Frustrating spins 1 on a pair of butterflies sharing a body site

All 7 sites have spin s = 1. H = Σ J Sᵢ·Sⱼ over 10 bonds:
J = 1 on 1–2, 1–4, 1–5, 2–3, 3–6, 3–7
J = x on 2–4, 2–5, 2–6, 2–7
As x rises from 0, bound the first point x* at which the ground state's total spin changes.

Bounds are rounded outwards (lower ones down, upper ones up), and the intercepts and slopes of the states' lines are rounded up. Percentages come from the printed bounds.

Write H = A + xB. For x ≤ 0, Lieb–Mattis applies to the sublattices {1,3} and {2,4,5,6,7}, of spins 2×1 = 2 and 5×1 = 5, so S = 3. Let E be the lowest energy with S = 3, and F that of the other 7 sectors. Certified diagonalization (<0.1 s) gives, at x = 0:
S | multiplets | energy ≥ | slope ⟨B⟩ ≤
0 | 36 | −6.601 | 0.133
1 | 91 | −7.087 | 1.467
2 | 105 | −7.506 | 2.627
3 | 84 | −7.890 | 3.761
4 | 49 | −5.280 | 3.717
5 | 21 | −2.190 | 3.653
6 | 6 | 1.585 | 3.622
The one sector left out has energy ≥ 5.999.

Split B into solvable pieces, with S(…) summing spins:
  S₂·S(4,5,6,7) ≥ −1×(4 + 1) = −5
So B ≥ −5. By Weyl, F ≥ −7.506 − 5x while E's state at x = 0 gives E ≤ −7.889 + 3.761x, so x* ≥ 0.383/8.761 ≥ 0.0437.

E and F are concave, so they lie above their chords and below their states' lines ⟨A⟩ + x⟨B⟩. The spin holds while one of E's lines is under F's chords, and has changed once one of F's lines is under E's chords. A coarse scan first finds the spin changed at x = 0.5, so start there.
x = 0.5: E ≥ −6.093 with line −7.628 + 3.072x, and F ≥ −6.919 (S = 1) with line −5.212 − 3.411x.
  −7.889 + 3.761x minus F's chord is −0.383 at 0 and 0.9105 at 0.5, so x* ≥ 0.5×0.383/1.2935 ≥ 0.14.
  −5.212 − 3.411x minus E's chord is 2.678 at 0 and −0.8245 at 0.5, so x* ≤ 0.5×2.678/3.5025 ≤ 0.39.
x = 0.3: E ≥ −6.779 with line −7.862 + 3.612x, and F ≥ −6.734 (S = 2) with line −7.479 + 2.486x.
  [0, 0.3] is safe: at worst, at 0.3, −6.778 < −6.734.
  −7.862 + 3.612x minus F's chord is −0.0444 at 0.3 and 0.863 at 0.5, so x* ≥ 0.3 + 0.2×0.0444/0.9074 ≥ 0.309.
  −7.479 + 2.486x minus E's chord is 0.0458 at 0.3 and −0.143 at 0.5, so x* ≤ 0.3 + 0.2×0.0458/0.1888 ≤ 0.349.
x = 0.37: E ≥ −6.529 with line −7.832 + 3.525x, and F ≥ −6.69 (S = 0) with line −6.399 − 0.784x.
  −7.862 + 3.612x minus F's chord is −0.0444 at 0.3 and 0.16444 at 0.37, so x* ≥ 0.3 + 0.07×0.0444/0.20884 ≥ 0.314.
  −6.399 − 0.784x minus E's chord is 0.1448 at 0.3 and −0.16008 at 0.37, so x* ≤ 0.3 + 0.07×0.1448/0.30488 ≤ 0.334.
x = 0.32: E ≥ −6.7068 with line −7.856 + 3.5914x, and F ≥ −6.6844 (S = 2) with line −7.4728 + 2.464x.
  [0.3, 0.32] is safe: at worst, at 0.32, −6.706 < −6.685.
  −7.856 + 3.5914x minus F's chord is −0.022352 at 0.32 and 0.162818 at 0.37, so x* ≥ 0.32 + 0.05×0.022352/0.18517 ≥ 0.3260.
  −6.399 − 0.784x minus E's chord is 0.05692 at 0.32 and −0.16008 at 0.37, so x* ≤ 0.32 + 0.05×0.05692/0.217 ≤ 0.3332.
x = 0.335: E ≥ −6.6531 with line −7.8503 + 3.574x, and F ≥ −6.6647 (S = 0) with line −6.4469 − 0.6499x.
  −7.8503 + 3.574x minus F's chord is −0.02222 at 0.32 and 0.01169 at 0.335, so x* ≥ 0.32 + 0.015×0.02222/0.03391 ≥ 0.3298.
  −6.4469 − 0.6499x minus E's chord is 0.051932 at 0.32 and −0.0115165 at 0.335, so x* ≤ 0.32 + 0.015×0.051932/0.0634485 ≤ 0.3323.
x = 0.331: E ≥ −6.6674 with line −7.8519 + 3.5788x, and F ≥ −6.6621 (S = 0) with line −6.4517 − 0.6352x.
  [0.32, 0.331] is safe: at worst, at 0.331, −6.667 < −6.663.
  −7.8519 + 3.5788x minus F's chord is −0.0052172 at 0.331 and 0.011698 at 0.335, so x* ≥ 0.331 + 0.004×0.0052172/0.0169152 ≥ 0.3322.

So 0.3322 ≤ x* ≤ 0.3323. The width is 0.030% of the lower end, and Weyl's bound reached 13% of that end. To first order in x, S = 2 would cross at (−7.506 + 7.89)/(3.761 − 2.627) ≈ 0.339. Classical spins start to cant near 0.333. Further diagonalization finds a ground state with S = 0 at x = 0.333; S = 1 at x = 0.5, 1, 1.5, 2, 3, 5 and 10.